Certified bond orders and charges of 5-aminopentadienal in the Pariser–Parr–Pople model

The molecule is C₅H₇NO, with the SMILES NC=CC=CC=O. Its seven heavy atoms, numbered in that order, have one π orbital each, and the six bonds are 1–2–…–7. The Hamiltonian is H = −t Σ hᵢⱼ + Σ εᵢnᵢ + U Σ nᵢ↑nᵢ↓ + Σ Vᵢⱼ(nᵢ − zᵢ)(nⱼ − zⱼ), where hᵢⱼ = Σσ (c†ᵢσ cⱼσ + h.c.) hops along a bond. Here t = 2.4 eV and U = 11.13 eV. The site energy εᵢ is −10 eV on nitrogen 1, −4 eV on oxygen 7, and 0 elsewhere. The core charge zᵢ is 2 on atom 1, and 1 elsewhere. The geometry is idealized as flat, with bonds of 1.4 Å and 120° angles; 1–2–3–4, 2–3–4–5, 3–4–5–6 and 4–5–6–7 are trans. The last sum has each pair of atoms once. At r Å apart, Vᵢⱼ is the Mataga–Nishimoto form U/(1 + Ur/14.4) rounded to 0.01 eV, which at the shortest distances gives 5.35 eV at 1.40 Å, 3.87 eV at 2.425 Å and 2.88 eV at 3.70 Å.

Consider the lowest state of this finite lattice model with eight π electrons and total spin S = Sᶻ = 0, or the equal mixture if there are several. We bound its expectation values of 12 local operators X, such as h₆₇, n₁, n₆↑n₆↓ and S₆·S₇. A bond's order is ⟨hᵢⱼ⟩/2.

Bounds are rounded outwards (lower ones down, upper ones up, after a tiny safety margin that can shift even round values). Ratios and percentages come from the printed numbers.

The Hückel levels are −10.576, −5.435, −3.807, −1.780, 0.586, 2.752 and 4.260 eV, so eight free electrons close a shell below a gap of 2.366 eV. Atom by atom, the frontier orbitals are (0.14, −0.47, −0.48, 0.11, 0.56, 0.31, −0.33) at −1.780 eV and (0.13, −0.56, 0.01, 0.56, −0.15, −0.52, 0.27) at 0.586 eV. A Lanczos vector of spin 0 over 1225 determinants shows that the lowest singlet has ⟨H⟩ ≤ −24.3106 eV, against −22.9405 eV for the best determinant found, a correlation energy of 1.3701 eV. So that singlet's ⟨X⟩ lies between the least and greatest values over all moments that obey its ceiling on ⟨H⟩, make ⟨A†B⟩ a positive semidefinite matrix, and have ⟨A†Z⟩ = 0 for Z = Σnᵢ − 8 and the total Sᶻ and S⁺. They are also invariant under spin rotations. A and B run over 1, cᵢσ, nᵢ, nᵢ↑nᵢ↓, cᵢ↑cᵢ↓ and the spins Sᵢ and the families below, together with adjoints, spin-rotated images and i ↔ j.

level | added | moments | ⟨H⟩ ≥ | room under the ceiling | room/correlation energy | seconds for all X
1 | nᵢ↓cᵢ↑ on the 7 atoms | 224 | −25.9670 | 1.6564 | 121% | 1.1
2 | c†c and cc on all 21 pairs (the D, Q and G conditions); Sᶻᵢcⱼ↑ + S⁻ᵢcⱼ↓ on the 6 bonds | 969 | −24.4533 | 0.1427 | 10% | 24
3 | nᵢcⱼ↑ on the 6 bonds; c†ⱼ↓cᵢ↑cᵢ↓ on the 6 bonds; Sᶻᵢcₖ↑ + S⁻ᵢcₖ↓ on the 5 pairs i, k two bonds apart | 1728 | −24.3768 | 0.0662 | 4.8% | 77
4 | stationarity conditions, ⟨[H, A†B]⟩ = 0, true of any eigenstate, for A and B of the form cᵢ↑ or nᵢ↓cᵢ↑ | 1791 | −24.3759 | 0.0653 | 4.8% | 84

Each end of each interval on ⟨X⟩ has its own verified certificate.

X | free electrons | level 1 | level 2 | level 3 | level 4 | trial state
h₁₂ | 0.532 | [−0.08, 1.68] | [0.55, 1.09] | [0.632, 0.992] | [0.750, 0.892] | 0.802
h₂₃ | 1.560 | [0.11, 1.93] | [1.13, 1.65] | [1.241, 1.590] | [1.282, 1.548] | 1.454
h₃₄ | 1.132 | [−0.09, 1.86] | [0.58, 1.23] | [0.671, 1.117] | [0.755, 1.039] | 0.868
h₄₅ | 1.344 | [0.05, 1.93] | [1.09, 1.63] | [1.204, 1.574] | [1.239, 1.531] | 1.426
h₆₇ | 1.107 | [0.40, 1.97] | [1.27, 1.73] | [1.375, 1.681] | [1.426, 1.633] | 1.567
h₆₇ − h₁₂ | 0.575 | [−0.80, 1.72] | [0.31, 1.06] | [0.473, 0.966] | [0.587, 0.847] | 0.765
n₁ | 1.945 | [1.18, 2.01] | [1.66, 1.93] | [1.726, 1.896] | [1.773, 1.851] | 1.829
n₆ | 0.656 | [0.31, 1.41] | [0.64, 0.96] | [0.685, 0.899] | [0.751, 0.836] | 0.784
n₁↑n₁↓ | 0.946 | [0.20, 1.01] | [0.66, 0.93] | [0.731, 0.896] | [0.773, 0.857] | 0.831
n₆↑n₆↓ | 0.108 | [−0.01, 0.48] | [0.033, 0.160] | [0.047, 0.135] | [0.061, 0.116] | 0.084
S₁·S₂ | −0.026 | [−0.57, 0.57] | [−0.137, −0.011] | [−0.103, −0.020] | [−0.090, −0.029] | −0.051
S₆·S₇ | −0.115 | [−0.70, 0.70] | [−0.48, −0.25] | [−0.449, −0.291] | [−0.436, −0.305] | −0.381

Level 2 proves that bond 6–7 has a higher order than 1–2, that the interaction lowers ⟨S₆·S₇⟩ and that atom 6 has a positive π charge. No level proves that the interaction lowers ⟨n₆↑n₆↓⟩, as in the trial state. Subtracting level 4's intervals of h₆₇ and h₁₂ would give [0.534, 0.883], 1.34 times as wide as bounding the difference itself. Stationarity narrows the intervals by 17% for S₆·S₇ up to 61% for h₁₂.

A worse trial state raises the ceiling. At level 3 the interval for h₁₂ then grows like this:

ceiling raised by | room | interval | width/√room
0 | 0.0662 | [0.632, 0.992] | 1.4
0.07 | 0.1362 | [0.548, 1.066] | 1.4
0.2 | 0.2662 | [0.434, 1.161] | 1.4
1 | 1.0662 | [0.005, 1.484] | 1.4

From the first row to the third, the width goes as the room to the power 0.51, near the ½ expected if the least energy at fixed ⟨X⟩ is quadratic in ⟨X⟩.